Ground-state energy of a 4:1 mixture of vortices with Z = 1 and 26 in 2 dimensions

Classical vortices of the species P and Q, with charges Z = 1 and 26, fill a plane in the proportions 4:1. The pair energy is −Z_i Z_j ln r. A rigid background of charge density −1 neutralizes them, so a formula unit takes the area 30. Bound E₀, the infimum of the energy per formula unit P₄Q over all periodic arrangements, with any cell.

Bounds are rounded outwards (lower ones down, upper ones up). Gaps and other differences come from the printed bounds.

Spread each charge over a disc of radius a. That can only lower the repulsions, and the smeared system's field energy is nonnegative. Undoing the self-energy and the change in the background's attraction leaves (Z²/2)(ln a − 1/4) − πZa²/4 per particle (Onsager, Lieb and Narnhofer). With one radius for all, the best area is ΣZ²/ΣZ = 680/30, so a = 2.686 and E₀ ≥ 80.9 (bounds use the unrounded a). It's better to let each cover just the background that it neutralizes, which gives Z²(½ ln a − 3/8):
species | a | bound per particle | number
P | 0.56419 | −0.66119 | 4
Q | 2.8768 | 103.65896 | 1
The sum is E₀ ≥ 101.0142.

Neutral crystals can coexist as thick slabs, and their energies add. The table gives Ewald energies per particle. It has the pure crystals and the best compounds tried (overall or for this composition), whose free parameters are tuned within a range.
formula | structure type | if unmixed | change | value, at most
P | triangular | – | – | −0.660558
Q | triangular | – | – | 104.080625
PQ | honeycomb | 51.710034 | 0.031 | 51.740581
P₂Q | centred honeycomb | 34.253170 | −0.12 | 34.131082
P₄Q | squares in squares | 20.287679 | −0.014 | 20.273215
P₆Q | triangles in triangles | 14.302468 | −0.013 | 14.289053
The lowest combination with the right composition is 2 P + P₂Q, with E ≤ 101.0722. Here P₂Q is p6mm with a = 5.686, Q at (0, 0), P at (1/3, 2/3). This state is 0.0580 above the better smearing bound. Overlaps account (from unrounded values) for 0.3% (P–P), 15.1% (P–Q) and 0.7% (Q–Q), and field energy for the rest.

More generally, replace each pair energy by a smooth h_ij(r) that is no larger. If the matrix of Fourier transforms ĥ_ij(k) is positive semidefinite, the sum of h over all pairs and self-pairs is a sum of squares over k, so keeping k = 0 alone gives E₀ ≥ [Σ n_i n_j ∫(h_ij − v_ij)/30 − Σ n_i h_ii(0)]/2, where n = 4, 1 and v_ij is the true pair energy. A semidefinite program takes h_ij as a Gaussian-smoothed pair energy plus a polynomial in r² times a Gaussian, and interval arithmetic verifies it. Its dual is the relaxed optimum, a set of neighbour shells (uncertified, and counted only above 0.02 neighbours) that no crystal need have. The uniform discs aren't among these functions, which is why a low degree can do worse. The table has the nearest shell of each kind of pair. Gaps are relative to ΣZ² = 680, the coupling of a formula unit.
method | P around P | Q around P | Q around Q | lower bound | gap | seconds (per Gaussian width)
one radius | – | – | – | 80.9 | 3.0% | –
own radii | – | – | – | 101.0142 | 0.0085% | –
degree 3 | 13.1 at 1.40 | – | – | 98.96 | 0.31% | 0.4
degree 7 | 7.33 at 1.15 | 0.2 at 3.44 | 9.32 at 5.74 | 100.683 | 0.057% | 0.97
degree 15 | 2.21 at 1.06 | 2.2 at 3.35 | 4.81 at 5.66 | 101.0313 | 0.0060% | 1.6
degree 25 | 2.15 at 1.06 | 2.21 at 3.35 | 4.59 at 5.65 | 101.0430 | 0.0043% | 3.1
So 101.0430 ≤ E₀ ≤ 101.0722. For comparison, P has 6 P around P at 1.07; P₂Q has 3 P around P at 3.28, 3 Q around P at 3.28 and 6 Q around Q at 5.69.

Do the species mix? For one species with Z = 1 at density 1, the same method proves an energy ε of at least −0.6605588 per particle. By scaling, a fully separated state, whatever its crystals, has E ≥ Σ n Z²(ε + ¼ ln Z) ≥ 101.4383, and the pure crystals above give E ≤ 101.4384. The combination above is lower, so mixing saves between 0.3661 and 0.3954 per formula unit.